Forces and potentials from energy bounds for ¹Σ⁺ and ³Σ⁺ in He₃⁴⁺ (line with spacings R and 5R/4, R = 1.25 bohr)

Two electrons move in the continuum around fixed nuclei: He(1), He(2) and He(3) lie on a line in that order, with spacings R and 5R/4, where R = 1.25. In atomic units Ĥ = h₁ + h₂ + 1/r₁₂, with h = −∇²/2 − 2/r_He(1) − 2/r_He(2) − 2/r_He(3). Energies omit the nuclear repulsion, 4/1.25 + 4/1.5625 + 4/2.8125 ≈ 7.182. The point group is C∞v, of whose rotations about the z axis only multiples of 45° are used to sort the states. In each of the sectors ¹Σ⁺ (totally symmetric) and ³Σ⁺, the levels are E₀ ≤ E₁ ≤ …, with each multiplet counted once. What does an enclosure of E₀ prove about the exact state?

Bounds are rounded outwards (lower ones and ρ down, upper ones up), and the factor 2λ + 2c − s is rounded up. Relative widths come from the printed numbers.

Certified lower bounds on the levels of h include −5.032 (1σ), −4.087 (2σ) and −3.466 (3σ). Their sums bound the levels of Ĥ, as the repulsion is positive. Bazley's projection, 1/r₁₂ ≥ (Q r₁₂ Q)⁻¹ with Q spanned by the pairs of 27 orbitals, restores part of it:

sector | some low configurations without repulsion | Bazley's E₀ ≥ | Bazley's E₁ ≥
¹Σ⁺ | (1σ)² −10.064, 1σ 2σ −9.119, 1σ 3σ −8.498 | −9.082 | −8.329
³Σ⁺ | 1σ 2σ −9.119, 1σ 3σ −8.498, 2σ 3σ −7.553 | −8.558 | −7.855

A normalized ψ of K correlated Gaussians has λ = ⟨Ĥ⟩ and r = (Ĥ − λ)ψ. Even with half its kinetic energy, h is certified to stay above −7.4. So with T the electrons' kinetic energy and any s > 0, Ĥ + c ≥ (T + s)/2 for c = 14.8 + s/2. Given ρ ≤ E₁ and μ ≥ ⟨r|(Ĥ + c)⁻¹|r⟩, the weighted Temple inequality bounds λ − E₀ by ε = μ(ρ + c)/(ρ − λ). Where Bazley's bound on E₀ is closer, ε is the distance to that. The part χ of ψ orthogonal to the exact state lies above ρ and has ⟨χ|Ĥ − E₀|χ⟩ ≤ ε, so ‖χ‖² ≤ b = ε/(ρ − λ) and ⟨χ|T|χ⟩ ≤ τ = 2ε + (2λ + 2c − s)b. By hydrogen's inequality ⟨χ|1/r|χ⟩ ≤ ‖χ‖‖∇χ‖, its 1/r₁₂ is at most √(bτ), and its Σ1/r over both electrons twice that. For an operator A ≥ 0, √⟨A⟩ obeys the triangle inequality, so the exact mean lies between the two values (√⟨ψ|A|ψ⟩ ± √⟨χ|A|χ⟩)², once the larger is divided by 1 − b. Each step is rounded outwards, with μ covering the rounding of λ, and each ± has one more unit in its last digit for the rounding of the root before it.

¹Σ⁺ has ρ = −8.329, s = 2 and c = 15.8. Some smaller bases give:

K | λ | μ | ε | b | τ | √(T in ψ) ± √τ | exact T
32 | −9.031 | 0.0128 | 0.051 | 0.0727 | 0.941 | 1.913 ± 0.972 | [0.8, 9.0]
64 | −9.0361 | 0.00167 | 0.0177 | 0.0251 | 0.325 | 1.916 ± 0.572 | [1.8, 6.4]
128 | −9.03665 | 0.000163 | 0.00173 | 0.00245 | 0.0318 | 1.916 ± 0.180 | [3.0, 4.5]

At K = 256 (42 s), λ = −9.036709 and μ = 1.36×10⁻⁵. Rounding up, ε = 0.000144, b = 0.000144/0.707709 = 0.000204, τ = 2·0.000144 + 11.53·0.000204 = 0.00265 and √(bτ) = 0.000736.

A | mean in ψ | its root ± √(bound in χ) | exact mean | relative width
T | 3.67048 | 1.9158 ± 0.0516 | [3.47, 3.88] | 11%
1/r₁₂ | 0.89098 | 0.9439 ± 0.0273 | [0.84, 0.95] | 12%
Σ1/r_He(1) | 2.22263 | 1.4908 ± 0.0385 | [2.10, 2.34] | 11%
Σ1/r_He(2) | 3.11203 | 1.7641 ± 0.0385 | [2.97, 3.26] | 9.3%
Σ1/r_He(3) | 1.46443 | 1.2101 ± 0.0385 | [1.37, 1.56] | 13%

³Σ⁺ has ρ = −7.855, s = 2 and c = 15.8. Some smaller bases give:

K | λ | μ | ε | b | τ | √(T in ψ) ± √τ | exact T
32 | −8.547 | 0.00993 | 0.011 | 0.0159 | 0.221 | 2.063 ± 0.472 | [2.5, 6.6]
64 | −8.5512 | 0.00124 | 0.0068 | 0.00977 | 0.136 | 2.064 ± 0.370 | [2.8, 6.0]
128 | −8.55163 | 0.000110 | 0.00126 | 0.00181 | 0.0252 | 2.064 ± 0.160 | [3.6, 5.0]

At K = 256 (42 s), λ = −8.551673 and μ = 1.17×10⁻⁵. Rounding up, ε = 0.000134, b = 0.000134/0.696673 = 0.000193, τ = 2·0.000134 + 12.50·0.000193 = 0.00269 and √(bτ) = 0.000721.

A | mean in ψ | its root ± √(bound in χ) | exact mean | relative width
T | 4.26149 | 2.0643 ± 0.0520 | [4.04, 4.48] | 10%
1/r₁₂ | 0.53887 | 0.7341 ± 0.0270 | [0.499, 0.580] | 15%
Σ1/r_He(1) | 2.12391 | 1.4574 ± 0.0381 | [2.01, 2.24] | 11%
Σ1/r_He(2) | 2.38741 | 1.5451 ± 0.0381 | [2.27, 2.51] | 10%
Σ1/r_He(3) | 2.16470 | 1.4713 ± 0.0381 | [2.05, 2.28] | 11%

The total energy E is E₀ ∈ [λ − ε, λ] plus the centres' own [7.1822, 7.1823]. The virial theorem gives the force on a uniform stretch, −R dE/dR = E + ⟨T⟩:

state | E | E + ⟨T⟩ | dE/dR | the frame tends to
¹Σ⁺ | [−1.8547, −1.8544] | [1.6153, 2.0256] | [−1.63, −1.29] | expand
³Σ⁺ | [−1.3697, −1.3693] | [2.6703, 3.1107] | [−2.49, −2.13] | expand

The exact means are ordered (with overlapping ones in braces) as follows.
T: ¹Σ⁺ < ³Σ⁺
1/r₁₂: ³Σ⁺ < ¹Σ⁺
Σ1/r_He(1): {³Σ⁺, ¹Σ⁺}
Σ1/r_He(2): ³Σ⁺ < ¹Σ⁺
Σ1/r_He(3): ¹Σ⁺ < ³Σ⁺